The first gap of the optical superlattice −cos 4x − 0.6 cos 6x

An atom on the infinite line has H = −d²/dx² + V with V = −cos 4x − 0.6 cos 6x, of period π, in recoil units. Bound the gap between bands 1 and 2.

Bounds are rounded outwards (lower ones down, upper ones up). Percentages, and bounds on the gap for this V, come from the printed numbers.

V is even, so by Floquet theory gap n lies between the levels aₙ and bₙ that grow out of cos nx and sin nx. Here they are a₁ and b₁, of antiperiod π. Adding the amplitudes gives V ≥ v = −1.6.

a₁ is the lowest level among cos x, cos 3x, cos 5x, …, where
V cos x = −0.5 cos 3x − 0.8 cos 5x − 0.3 cos 7x
V cos 3x = −0.5 cos x − 0.3 cos 3x − 0.5 cos 7x − 0.3 cos 9x
V cos 5x = −0.8 cos x − 0.5 cos 9x − 0.3 cos 11x
Twice the mean of f(H − E)g, for f and g up to cos 5x, is the matrix

  [1 − E, −0.5, −0.8]
  [−0.5, 8.7 − E, 0]
  [−0.8, 0, 25 − E]

At E = 0.9412 its pivots in Gaussian elimination (exact in sign) are 0.0588, 3.51 and −0.0208. As one is negative, min–max gives a₁ < 0.9412. On the omitted waves H − E ≥ q² + v − E, where q ≥ 7 is the wave number. So the Schur complement is at least the matrix minus Σ uuᵀ/(q² + v − E), with u each wave's column of couplings. For the lower bound take E = 0.9387:

omitted | u | denominator
cos 7x | (−0.3, −0.5, 0) | 49 − 1.6 − 0.9387 = 46.4613
cos 9x | (0, −0.3, −0.5) | 81 − 1.6 − 0.9387 = 78.4613
cos 11x | (0, 0, −0.3) | 121 − 1.6 − 0.9387 = 118.4613

The entries that change are
(1, 1): 0.0613 − 0.09/46.4613 ≈ 0.0593629
(1, 2): −0.5 − 0.15/46.4613 ≈ −0.5032285
(2, 2): 7.7613 − 0.25/46.4613 − 0.09/78.4613 ≈ 7.7547721
(2, 3): 0 − 0.15/78.4613 ≈ −0.0019118
(3, 3): 24.0613 − 0.25/78.4613 − 0.09/118.4613 ≈ 24.0573540

The pivots become 0.0594, 3.49 and 0.0862. As none is negative, a₁ ≥ 0.9387.

b₁ is the lowest level among sin x, sin 3x, sin 5x, …, where
V sin x = 0.5 sin 3x − 0.2 sin 5x − 0.3 sin 7x
V sin 3x = 0.5 sin x + 0.3 sin 3x − 0.5 sin 7x − 0.3 sin 9x
V sin 5x = −0.2 sin x − 0.5 sin 9x − 0.3 sin 11x
Up to sin 5x the matrix is

  [1 − E, 0.5, −0.2]
  [0.5, 9.3 − E, 0]
  [−0.2, 0, 25 − E]

At E = 0.9684 its pivots are 0.0316, 0.420 and −1.07. As one is negative, b₁ < 0.9684. For the lower bound take E = 0.9667:

omitted | u | denominator
sin 7x | (−0.3, −0.5, 0) | 49 − 1.6 − 0.9667 = 46.4333
sin 9x | (0, −0.3, −0.5) | 81 − 1.6 − 0.9667 = 78.4333
sin 11x | (0, 0, −0.3) | 121 − 1.6 − 0.9667 = 118.4333

The entries that change are
(1, 1): 0.0333 − 0.09/46.4333 ≈ 0.03136174
(1, 2): 0.5 − 0.15/46.4333 ≈ 0.49676956
(2, 2): 8.3333 − 0.25/46.4333 − 0.09/78.4333 ≈ 8.32676846
(2, 3): 0 − 0.15/78.4333 ≈ −0.00191245
(3, 3): 24.0333 − 0.25/78.4333 − 0.09/118.4333 ≈ 24.02935266

The pivots become 0.0314, 0.458 and 0.865. As none is negative, b₁ ≥ 0.9667.

So 0.0255 ≤ b₁ − a₁ ≤ 0.0297. With other numbers of waves in each sector:

waves | a₁ | b₁ | uncertainty/gap | time
1 | [0.930, 1.001] | [0.957, 1.001] | 412% | 6 ms
2 | [0.936, 0.968] | [0.9666, 0.9700] | 127% | 7 ms
3 | [0.9387, 0.9412] | [0.9667, 0.9684] | 15% | 9 ms
4 | [0.938873, 0.938892] | [0.9668137, 0.9668165] | 0.078% | 7 ms
5 | [0.9388735, 0.9388752] | [0.96681384, 0.96681411] | 0.0071% | 4 ms
6 | [0.93887357, 0.93887361] | [0.96681385, 0.96681387] | 0.00021% | 2 ms

The gap therefore lies in [0.02794024, 0.02794030].

A band's Wannier function is centred on x = 0 if its two edges have the same parity, and on π/2 otherwise (Kohn, Zak). Certified with up to 24 waves, and rounded outwards:

band | bottom | top | centre
1 | a₀ ≥ −0.037 | a₁ ≤ 0.939 | 0
2 | b₁ ≥ 0.966 | a₂ ≤ 3.484 | π/2
3 | b₂ ≥ 4.482 | a₃ ≤ 8.726 | π/2

Changing one amplitude:

amplitude of cos 6x | a₁ − b₁
0.6 | [0.0279, 0.0280]
0 | 0, as the period shortens
−0.3 | [−0.0140, −0.0139]
−0.6 | [−0.0280, −0.0279]
−1.2 | [−0.0559, −0.0558]
−1.8 | [−0.0837, −0.0836]